The 3dπ level of NH⁷⁺ at R = 0.6 bohr

An electron in ℝ³ has H = −½Δ − 7/r_A − 1/r_B in atomic units, with A and B fixed 0.6 apart. In ξ = (r_A+r_B)/0.6 and η = (r_B−r_A)/0.6, 3dπ has axial angular momentum m = 1, no node in ξ and one node in η. We enclose the 3dπ eigenvalue E.

Bounds are rounded outwards (lower ones down, upper ones up). Gaps and percentages come from the printed numbers, unless stated otherwise.

At R = 0 the level is the 3d state of charge 8, at −32/9. 2pπ and 3dπ never cross, so at large R they end at −49/8 (n = 2 on A) and −49/18 (n = 3 on A), 3dπ with parabolic numbers n₁ = 0, n₂ = 1. The united-atom series −32/9 − (64/405)R² estimates −3.612, without proof.

With E = −(50/9)p², 2r_Ar_B(H−E) splits into
X = −∂(ξ²−1)∂ + 1/(ξ²−1) + p²(ξ²−1) − 4.8ξ on ξ > 1 and Y = −∂(1−η²)∂ + 1/(1−η²) + p²(1−η²) − 3.6η on |η| < 1.
Let α be X's lowest eigenvalue, and β Y's second. Both grow with p, and they cancel at the p of 3dπ. So any p and λ with α ≥ λ ≥ −β prove E ≥ −(50/9)p², and the reverse inequalities prove the reverse.

For a lower bound take p = 0.805 and λ = −6.5, and put ν = 4.8/2p = 480/161 and x = 1.61(ξ−1). Expand in Laguerre functions, f = √x e^(−x/2) Σ cₖLₖ⁽¹⁾(x), whose squared norms go as the binomials C(k+1,1). X is the diagonal 3.22(k+1) − ν(ν−1) − 4.8, plus D†D with D = x d/dx + x/2 − 319/161, minus 0.805/(x+3.22). D†D is a sum of squares that link neighbouring k. The last term is −1/4 plus more squares, since f²x/(x+3.22) is the minimum of (f−d)² + xd²/3.22 over a second series d with coefficients dₖ. Dropping the squares that reach k ≥ 2 can only lower X + 6.5. It leaves a diagonal tail ≥ 5.20 and this form, exact in the proof and rounded here:
−1.237c₀² + 3.966c₁² + (1.481c₀ + 2c₁)² + 0.25(c₀ − d₀)² + 0.5(c₁ − d₁)² + 0.1553(d₀ − d₁)².
Gaussian elimination, here and below on the exact form, gives the pivots 0.405 (d₀), 1.05 (c₀), 0.587 (d₁), 0.0396 (c₁). Each negative one counts an eigenvalue under λ, and with no negative pivot, α ≥ −6.5.

On series Σ (2l+1)uₗPₗ⁽¹⁾(η) of associated Legendre functions, Y − 6.5 has the form Σ C(l+1,2)[(2l+1)(l²+l−10.1)uₗ² + 3.6(l+2)(uₗ−uₗ₊₁)² + 0.648025(l+2)(l+3)(uₗ−uₗ₊₂)²/(2l+3)]. Dropping the squares that reach l ≥ 6 leaves a tail ≥ 31.9 and this symmetric 5×5 band matrix:
l | diagonal | to l+1 | to l+2 | pivot
1 | −11.94 | −10.8 | −1.555 | −11.9
2 | −1.946 | −43.2 | −5.555 | 7.82
3 | 245.5 | −108 | −12.96 | 22.3
4 | 1221 | −216 | – | 368
5 | 3512 | – | – | 3267
With one negative pivot, β ≥ 6.5 and E ≥ −(50/9)(0.805)² ≥ −3.601.

For an upper bound keep every square, but set the coefficients with k ≥ 2 or l ≥ 6 to zero, which can only raise α and β. At p = 0.8, λ = −6.52 and ν = 3, X + 6.52 gives
−1.33c₀² + 3.74c₁² + (1.5c₀ + 2c₁)² + 2(0.5c₁)² + 0.25(c₀ − d₀)² + 0.5(c₁ − d₁)² + 0.1563(d₀ − d₁)² + 0.4688d₁²,
which is about −0.10 at (d₀, c₀, d₁, c₁) = (2, 3, 0, −1), so α < −6.52. Y − 6.52 gives Σ C(l+1,2)[(2l+1)(l²+l−10.12)uₗ² + 3.6(l+2)(uₗ−uₗ₊₁)² + 0.64(l+2)(l+3)(uₗ−uₗ₊₂)²/(2l+3)]:
l | diagonal | to l+1 | to l+2 | pivot
1 | −12.02 | −10.8 | −1.536 | −12.0
2 | −2.314 | −43.2 | −5.486 | 7.39
3 | 244.5 | −108 | −12.8 | 7.91
4 | 1243 | −216 | – | −1205
5 | 3928 | – | – | 4069
With 2 negative pivots, β < 6.52 and E < −3.555.

Keeping N Laguerre and L Legendre terms, and tuning p, gives these bounds on E. The spreads are the distances between the two bounds on α, and on β, at the true p.
N | L | α spread | β spread | lower | upper | gap/(−E) | time
0 | 0 | – | – | −7.79 | none | – | 10 ms
2 | 3 | 0.05 | 0.6 | −3.87 | −3.55 | 8.9% | 10 ms
2 | 5 | 0.05 | 0.0006 | −3.594 | −3.569 | 0.70% | 9 ms
3 | 5 | 0.0006 | 0.0006 | −3.58112 | −3.58054 | 0.016% | 8 ms
4 | 7 | 4×10⁻⁵ | 5×10⁻⁸ | −3.580703 | −3.580685 | 0.00050% | 9 ms
5 | 7 | 4×10⁻⁶ | 5×10⁻⁸ | −3.5806950 | −3.5806932 | 5.0×10⁻⁵% | 10 ms
6 | 7 | 6×10⁻⁷ | 5×10⁻⁸ | −3.58069424 | −3.58069395 | 8.1×10⁻⁶% | 9 ms
The first row, with no squares, solves 4p + 2.4/p − 5.76/p² = 2.65. With long cuts but one whole group of squares omitted, the bound is −6.43 without 3.6(1−η) (80% too low), −4.09 without D†D (14% too low), −3.79 without p²(1−η²) (5.8% too low) and −3.638 without the differences of the dₖ (1.6% too low). The estimate −3.612 was 0.87% too low.

Uncertified, the eigenfunctions of X and Y for 3dπ have ⟨ξ⟩ = 3.258, ⟨ξ²⟩ = 12.36, ⟨η⟩ = −0.054 and ⟨η²⟩ = 0.377. So ⟨1/r_A⟩ = (10/3)(3.258 − 0.054)/(12.36 − 0.377) = 0.891, ⟨1/r_B⟩ = (10/3)(3.258 + 0.054)/(12.36 − 0.377) = 0.921. Their unrounded values give ⟨−½Δ⟩ = 3.58 and, by the virial theorem, dE/dR = −0.0025.

Stretching NH⁷⁺ in 3dπ, cuts that reach a gap of 0.01% before rounding give:
R | p | N | L | E
0.3 | 0.40 | 4 | 5 | [−3.5675, −3.5673]
0.6 | 0.80 | 3 | 6 | [−3.5809, −3.5805]
1 | 1.3 | 3 | 6 | [−3.5468, −3.5464]
1.5 | 2.0 | 3 | 7 | [−3.4302, −3.4299]
2.5 | 3.2 | 3 | 9 | [−3.1920, −3.1919]
5 | 6.1 | 3 | 12 | [−2.9456, −2.9454]
At R = 0.6 the level is below both its limits, so neither −32/9 nor −49/18 bounds it from below.